Uncertainty principles compared for a three-term power-law potential in three dimensions

(a) A particle in three dimensions has H = −∇² + V with V = r³/4 + 4r − 2/r (ħ²/2m = 1). E₀ is its lowest energy with angular momentum ℓ = 3. Find which inequalities for the kinetic energy T bound E₀, and how well.
(b) As in (a), with V = 9r³ + 4r − 2/r.

Bounds are rounded outwards (lower ones down, upper ones up). Gaps and percentages come from the rounded numbers as printed.

(a) Writing ψ = r³Yf(r), with Y a spherical harmonic, makes f a radial function in 9 dimensions, with ∇²f = f″ + 8f′/r and weight r⁸.

The radial field r^q has divergence (q + 8)r^(q − 1), so Cauchy–Schwarz gives 4T⟨r^(2q)⟩ ≥ (q + 8)²⟨r^(q − 1)⟩². The power means ⟨r^k⟩^(1/k) grow with k.

Hardy, q = −1. T ≥ (49/4)⟨1/r²⟩, so H ≥ U = r³/4 + 4r − 2/r + 49/(4r²), and
  r²(U − 87/8) = r⁵/4 + 4r³ − 87r²/8 − 2r + 49/4 = r(r − 3/2)²(r²/4 + 3r/4 + 91/16) + (9/2)(r − 947/576)² + 6359/73728 ≥ 0
gives E₀ ≥ 87/8 = 10.875.

Coulomb, q = 0. With s = 1/⟨1/r⟩, T ≥ 16/s², while ⟨r³⟩ ≥ s³, ⟨r⟩ ≥ s and ⟨1/r⟩ = 1/s. So ⟨H⟩ ≥ F = s³/4 + 4s − 2/s + 16/s², and
  s²(F − 99/8) = s⁵/4 + 4s³ − 99s²/8 − 2s + 16 = (s − 5/3)²(s³/4 + 5s²/6 + 73s/12 + 991/216) + (s − 146/81)² + 355/52488 ≥ 0
gives E₀ ≥ 99/8 = 12.375.

Heisenberg, q = 1. With s = √⟨r²⟩, T ≥ 81/(4s²). But ⟨r⟩ ≤ s and ⟨1/r⟩ ≥ 1/s point the wrong way for 4r and −2/r, so the minimum of s³/4 + 4s − 2/s + 81/(4s²), about 13.80, is not shown to be a bound. Numerically it lies above E₀.

Sharing T. A share α holds off the attraction, as αT − 2⟨1/r⟩ ≥ −1/(16α) by q = 0, and the rest uses q = 1/2, with s = ⟨r⟩ and T ≥ 289/(16s²). The best share is near 0.10. For α = 1/8 the rest is at least F = s³/4 + 4s + 2023/(128s²), and
  s²(F − 269/20) = s⁵/4 + 4s³ − 269s²/20 + 2023/128 = s(s − 7/4)²(s²/4 + 7s/8 + 403/64) + (1891/320)(s − 3185/1952)² + 288141/3997696 ≥ 0
gives E₀ ≥ −1/2 + 269/20 = 259/20 = 12.95.

Upper bound. The mean energy of any trial state is at least E₀. The state f = e^(−a²r²/2) has ⟨rⁿ⁺²⟩/⟨rⁿ⟩ = (n + 9)/(2a²) and ⟨r⟩ = 128/(35√π·a), and kinetic energy 9a²/2. So ⟨H⟩ = 9a²/2 + 32/(7√π·a³) + 512/(35√π·a) − 64a/(35√π), which has a minimum near a = 1.19, and a = 6/5 gives E₀ ≤ 162/25 + 500/(189√π) + 256/(21√π) − 384/(175√π) < 13.613.

So 12.950 ≤ E₀ ≤ 13.613, a gap of 10% of the kinetic energy (6.38). Numerically (uncertified) E₀ ≈ 13.6049. On the same scale the lower bounds 10.875, 12.375 and 12.950 miss it by 43%, 19% and 10%, and the upper by 0.13%.

(b) Hardy, q = −1. T ≥ (49/4)⟨1/r²⟩, so H ≥ U = 9r³ + 4r − 2/r + 49/(4r²), and
  r²(U − 137/6) = 9r⁵ + 4r³ − 137r²/6 − 2r + 49/4 = r(r − 11/12)²(9r² + 33r/2 + 427/16) + (587/48)(r − 1)² + 77r/2304 + 1/48 ≥ 0
gives E₀ ≥ 137/6 > 22.83.

Coulomb, q = 0. With s = 1/⟨1/r⟩, T ≥ 16/s², while ⟨r³⟩ ≥ s³, ⟨r⟩ ≥ s and ⟨1/r⟩ = 1/s. So ⟨H⟩ ≥ F = 9s³ + 4s − 2/s + 16/s², and
  s²(F − 215/8) = 9s⁵ + 4s³ − 215s²/8 − 2s + 16 = (s − 1)²(9s³ + 18s² + 31s + 14) + (25/8)(s − 4/5)² ≥ 0
gives E₀ ≥ 215/8 > 26.87.

Heisenberg, q = 1. With s = √⟨r²⟩, T ≥ 81/(4s²). But ⟨r⟩ ≤ s and ⟨1/r⟩ ≥ 1/s point the wrong way for 4r and −2/r, so the minimum of 9s³ + 4s − 2/s + 81/(4s²), about 31.08, is not shown to be a bound.

Sharing T. A share α holds off the attraction, as αT − 2⟨1/r⟩ ≥ −1/(16α) by q = 0, and the rest uses q = 1/2, with s = ⟨r⟩ and T ≥ 289/(16s²). The best share is near 0.060. For α = 1/10 the rest is at least F = 9s³ + 4s + 2601/(160s²), and
  s²(F − 146/5) = 9s⁵ + 4s³ − 146s²/5 + 2601/160 = s(s − 1)²(9s² + 18s + 31) + (74/5)(s − 155/148)² + 137/5920 ≥ 0
gives E₀ ≥ −5/8 + 146/5 = 1143/40 > 28.57.

Upper bound. The state f = e^(−a²r²/2) has ⟨rⁿ⁺²⟩/⟨rⁿ⟩ = (n + 9)/(2a²) and ⟨r⟩ = 128/(35√π·a), and kinetic energy 9a²/2. So ⟨H⟩ = 9a²/2 + 1152/(7√π·a³) + 512/(35√π·a) − 64a/(35√π), which has a minimum near a = 2.06, and a = 33/16 gives E₀ ≤ 9801/512 + 524288/(27951√π) + 8192/(1155√π) − 132/(35√π) < 31.60.

So 28.57 ≤ E₀ ≤ 31.60, a gap of 16% of the kinetic energy (19.0). Numerically (uncertified) E₀ ≈ 31.583. On the same scale the lower bounds 22.83, 26.87 and 28.57 miss it by 46%, 25% and 16%, and the upper by 0.089%.